Quantum Max Cut on a tree with 8 vertices, with weights

On 8 qubits, hᵢⱼ = (1 − SWAPᵢⱼ)/2 projects on a singlet. Bound the top eigenvalue λ of Σ w hᵢⱼ over the 7 edges:
w = 3 on 3–4
w = 2 on 1–2, 4–5, 7–8
w = 1 on 2–3, 5–6, 6–7

Bounds are rounded outwards (lower ones down, upper ones up). Percentages come from the printed bounds, and the share of λ that the matching achieves is rounded down.

Any state's score bounds λ from below. A maximum cut, {1,3,5,7} | {2,4,6,8}, takes every edge, and scores 12/2 as a product state. Singlets on the matching 1–2, 3–4, 5–6, 7–8 leave 1/4 on the other edges, and score 8 + 4/4 = 9.

From above, a star of d edges has Σh ≤ (d+1)/2, so the positive parts of 2⟨h⟩ − 1 form a fractional matching. Its dual, yᵢ + yⱼ ≥ w with y = 2 on {1,3,7} and 1 on {4,5} (0 elsewhere), gives λ ≤ (12 + 8)/2 = 10.

Squares of Hermitian operators are nonnegative, and expand by h² = h and {hᵢⱼ, hᵢₖ} = (hᵢⱼ + hᵢₖ − hⱼₖ)/2.
  (6 − 5h₁₂ − 2h₂₃)² = 36 − 30h₁₂ − 15h₂₃ − 5h₁₃, weight 21
  (9 − 8h₃₄ − 3h₄₅)² = 81 − 68h₃₄ − 33h₄₅ − 12h₃₅, weight 14
  (8 − 3h₄₅ − 7h₅₆)² = 64 − 28.5h₄₅ − 52.5h₅₆ − 10.5h₄₆, weight 6
  (6 − 2h₆₇ − 5h₇₈)² = 36 − 15h₆₇ − 30h₇₈ − 5h₆₈, weight 21
The weighted sum is ≥ 0, with constant 21×36 + 14×81 + 6×64 + 21×36 = 3030. Dropping non-edges, each coefficient of −h should reach 317w:
  1–2: 21×30 = 630, short by 4
  2–3: 21×15 = 315, short by 2
  3–4: 14×68 = 952
  4–5: 14×33 + 6×28.5 = 633, short by 1
  5–6: 6×52.5 = 315, short by 2
  6–7: 21×15 = 315, short by 2
  7–8: 21×30 = 630, short by 4
Since h ≤ 1, λ ≤ (3030 + 15)/317 < 9.6057.

Diagonalization certifies 9.35615 ≤ λ ≤ 9.35616. Measured from the lower end, the stars are 6.9% off and these squares 2.7%. At level k of a hierarchy, a semidefinite program finds the best sum of squares of degree-k polynomials in Paulis or swaps:
  Pauli level 1 (28 moments): λ ≤ 12.0001, 28% off
  swap level 1 (238 moments): λ ≤ 9.3598, 0.039% off
  Pauli level 2 (238 moments, 0.1 s): λ ≤ 9.35616, <0.001% off
  swap level 1 plus products of two edges (357 moments, 0.1 s): λ ≤ 9.35616, <0.001% off

Total spin 4 scores 0. For each lower total spin S, the top eigenvalue, and its bound from swap level 1 with ⟨hS²⟩ = S(S+1)⟨h⟩ imposed:
  S = 3, irrep [7,1], dimension 8 − 1 = 7: 4.059; bound 4.060
  S = 2, irrep [6,2], dimension 28 − 8 = 20: 6.458; bound 6.646
  S = 1, irrep [5,3], dimension 56 − 28 = 28: 8.589; bound 8.640
  S = 0, irrep [4,4], dimension 70 − 56 = 14: 9.356; bound 9.358
Only S = 0 has a bound reaching λ.

By the printed squares alone, the matching achieves 9/9.6057 ≥ 93.6% of λ.